Model of an ion on sidebands of two modes with a Stark term: third level of a sector

A doublet (σz = ±1, σ₊ = σ₋† = |↑⟩⟨↓|) couples to untruncated oscillators a and b. In units of a's quantum,
H = a†a + b†b + 0.1σz − 0.5σz a†a + 0.4(a²σ₊ + a†²σ₋) + 1.5(b†σ₊ + bσ₋).
Enclose the third-lowest eigenvalue E among the states that H connects to |0,1,↓⟩ (no quanta in a, one in b).

Bounds are rounded outwards (lower ones down, upper ones up). Gaps come from the printed numbers.

a²σ₊ annihilates |0,1,↓⟩, and b†σ₊ and a†²σ₋ alternately generate |0,1,↓⟩, |0,2,↑⟩, |2,2,↓⟩, |2,3,↑⟩, |4,3,↓⟩, …. In this chain d(n) = ⟨n|H|n⟩ and β(n) = ⟨n−1|H|n⟩², counting sites from 0.
|2j,j+1,↓⟩: d(2j) = 2j + (j+1) − 0.1 + 0.5(2j) = 4j + 0.9, β(2j) = 0.16(2j)(2j−1).
|2j,j+2,↑⟩: d(2j+1) = 2j + (j+2) + 0.1 − 0.5(2j) = 2j + 2.1, β(2j+1) = 2.25(j+2).
Thus d = 0.9, 2.1, 4.9, 4.1, 8.9, 6.1, 12.9, 8.1, … and β = 0, 4.5, 0.32, 6.75, 1.92, 9, 4.8, 11.25, ….

For any weight q > 0, a link can lower the energy by at most qψ(n)² + (β/q)ψ(n−1)², by a completed square. So H ≥ diag R, with R(n) = d(n) − q(n) − β(n+1)/q(n+1) and q(0) = 0. For the tail, q(2j) = 0.8(2j) and q(2j+1) = 0.6(j+2) give
R(2j) = 4j + 0.9 − 0.8(2j) − 3.75 = 2.4j − 2.85,
R(2j+1) = 2j + 2.1 − 0.6(j+2) − 0.2(2j+1) = j + 0.7.
Beyond site 10, R(n) ≥ R(11) = 5.7 ≥ x = 3.592, so there the pivots of H − x, eliminated inwards by p(n) = d(n) − x − β(n+1)/p(n+1), are at least q(n). From q(11) = 4.2, rounding down:
p(10): 17.308 − 15.75/4.2 → 13.558
p(9): 6.508 − 14.4/13.558 → 5.445
p(8): 13.308 − 13.5/5.445 → 10.828
p(7): 4.508 − 8.96/10.828 → 3.68
p(6): 9.308 − 11.25/3.68 → 6.25
p(5): 2.508 − 4.8/6.25 → 1.74
p(4): 5.308 − 9/1.74 → 0.135
p(3): 0.508 − 1.92/0.135 → −13.715
p(2): 1.308 + 6.75/13.715 → 1.8
p(1): −1.492 − 0.32/1.8 → −1.67
p(0): −2.692 + 4.5/1.67 → 0.002
With two negative pivots, Sylvester's law of inertia allows at most two levels below x, so E ≥ 3.592.

Cutting the chain after site 10 can only raise each level (Ritz). At x = 3.594, rounding up:
p(10): 17.306 → 17.306
p(9): 6.506 − 14.4/17.306 → 5.674
p(8): 13.306 − 13.5/5.674 → 10.927
p(7): 4.506 − 8.96/10.927 → 3.687
p(6): 9.306 − 11.25/3.687 → 6.255
p(5): 2.506 − 4.8/6.255 → 1.739
p(4): 5.306 − 9/1.739 → 0.131
p(3): 0.506 − 1.92/0.131 → −14.15
p(2): 1.306 + 6.75/14.15 → 1.784
p(1): −1.494 − 0.32/1.784 → −1.673
p(0): −2.694 + 4.5/1.673 → −0.004
Three are negative, so E < 3.594.

Likewise, with more digits and enough sites to converge, for levels 1 to 4:
level | uncoupled | lower | upper
1 | 0.9 | −0.7329 | −0.7328
2 | 2.1 | 1.6247 | 1.6248
3 | 4.1 | 3.5927 | 3.5928
4 | 4.9 | 3.8062 | 3.8063
Levels 3 and 4 stay at least 0.213 apart.

Levels 2 to 4 have the mean spacing D ≈ 1.09. Each row is a separate certificate, whose pivots keep more digits than the worked ones.
last site kept | lower (pivots) | upper (chain cut there) | gap/D | time
2 | 1.70 (tail) | 5.07 | 3.1 | 5 ms
4 | 2.70 (tail) | 3.71 | 0.93 | 4 ms
6 | 3.556 | 3.650 | 0.086 | 4 ms
8 | 3.5888 | 3.5974 | 0.0079 | 5 ms
11 | 3.592755 | 3.592800 | 4.1e-5 | 4 ms
14 | 3.592781063 | 3.592781109 | 4.2e-8 | 6 ms
(tail): set by the least R further out.

The uncertified eigenvector's largest weights are 32% on |4,4,↑⟩, 29% on |0,2,↑⟩ and 18% on |0,1,↓⟩, with ⟨a†a⟩ ≈ 2.24, ⟨b†b⟩ ≈ 2.76 and ⟨σz⟩ ≈ 0.286.